Six quantum particles joined as the complete multipartite graph K(3, 3): bounds from springs

Six distinguishable particles of mass 1, except that number 6 has mass 4, move in the three-dimensional continuum at zero total momentum. They are bonded along 14, 15, 16, 24, 25, 26, 34, 35, 36, and H = Σpᵢ²/2mᵢ + Σ_bonds v(r), with ħ = 1. Bound the ground-state energy E for v = −1/r and v = r⁶.

Bounds are rounded outwards (lower ones down, upper ones up), and the constants in their formulas in the safe direction. Percentages come from the printed numbers.

If the kinetic energy is at least Σap², with each p conjugate to its bond, then E is at least the sum of the lowest levels e(a) of ap² + v. The naive split divides each particle's 1/2m equally among its bonds. Any springs kr²/2 on the bonds give a split that wastes nothing: if their ground state has ⟨r²⟩ = (3/2)D on a bond, then a = kD²/2 and p = Σₗ⟨rₗ·r⟩pₗ/⟨r²⟩ (optimized Hall–Post). In the tables D, a and e are rounded down in turn, and sums count each bond of a row. For k = 1 the normal modes' z = ω² solve (z − 3)³(4z² − 27z + 27) = 0, and are 1.22, 3, 3, 3, 5.53, so Σω = ΣD ≈ 8.652.
bonds | naive a | D | a
14, 15, 24, 25, 34, 35 | 1/6 + 1/6 = 1/3 | 1.0399 | 0.5406
16, 26, 36 | 1/6 + 1/24 = 5/24 | 0.8042 | 0.3233

For v = −1/r, scaling gives e(a) = −0.25/a. The best springs obey k ∝ 1/D^(3/2), solved by iteration (0.05 s) and rounded.
bond | naive e | e at k = 1 | tuned k | D | a | e
14 (×6) | −0.7500 | −0.4625 | 0.53 | 1.3602 | 0.4902 | −0.5100
16 (×3) | −1.2000 | −0.7733 | 1 | 0.8888 | 0.3949 | −0.6331
Summing over bonds gives E ≥ −8.1000 (naive), −5.0949 (k = 1) and −4.9593 (tuned k). Parabolas α + 0.177 kr²/2 that touch v lie above it, so envelope theory gives Σα + (3/2)Σω ≤ −6.6159 + 10.4881 × √0.177, and E ≤ −2.2034. A Gaussian with variances sD has ⟨H⟩ ≤ 2.6221/s − 6.6436/√s, so E ≤ −4.2082 at s = 0.623. Write it as exp(−ρ²/4s). Any function of this hyperradius ρ sees at most −0.69923∇² − 24.418/ρ in 15 dimensions, the operator that reproduces those terms, so E ≤ −4.3505. A sum of 50 Gaussians reaches −4.6012 (8.7 s).
Thus −4.9593 ≤ E ≤ −4.6012. Relative to the best upper bound, the three splits fall short by 76%, 11% and 7.8%, and the envelope misses by 52%. Tuning the springs closes 27% of the gap left at k = 1.

For v = r⁶, scaling gives e(a) ≥ 4.33859 a^(3/4). The best springs obey k ∝ D², solved by iteration (0.05 s) and rounded.
bond | naive e | e at k = 1 | tuned k | D | a | e
14 (×6) | 1.903 | 2.735 | 1 | 1.0605 | 0.5623 | 2.817
16 (×3) | 1.337 | 1.860 | 0.72 | 0.8952 | 0.2884 | 1.707
Summing over bonds gives E ≥ 15.429 (naive), 21.990 (k = 1) and 22.023 (tuned k). Parabolas α + 3.89 kr²/2 that touch v lie below it, so envelope theory gives Σα + (3/2)Σω ≥ −8.178 + 12.445 × √3.89, and E ≥ 16.367. A Gaussian with variances sD has ⟨H⟩ ≤ 3.1114/s + 977.48 s³, so E ≤ 22.987 at s = 0.18. Functions of its hyperradius see at most −0.82971∇² + 0.20176 ρ⁶ in 15 dimensions, so E ≤ 22.663. A sum of 50 Gaussians reaches 22.366 (2.1 s).
Thus 22.023 ≤ E ≤ 22.366. Relative to the best upper bound, the three splits fall short by 31%, 1.7% and 1.5%, and the envelope misses by 27%. Tuning the springs closes 9% of the gap left at k = 1.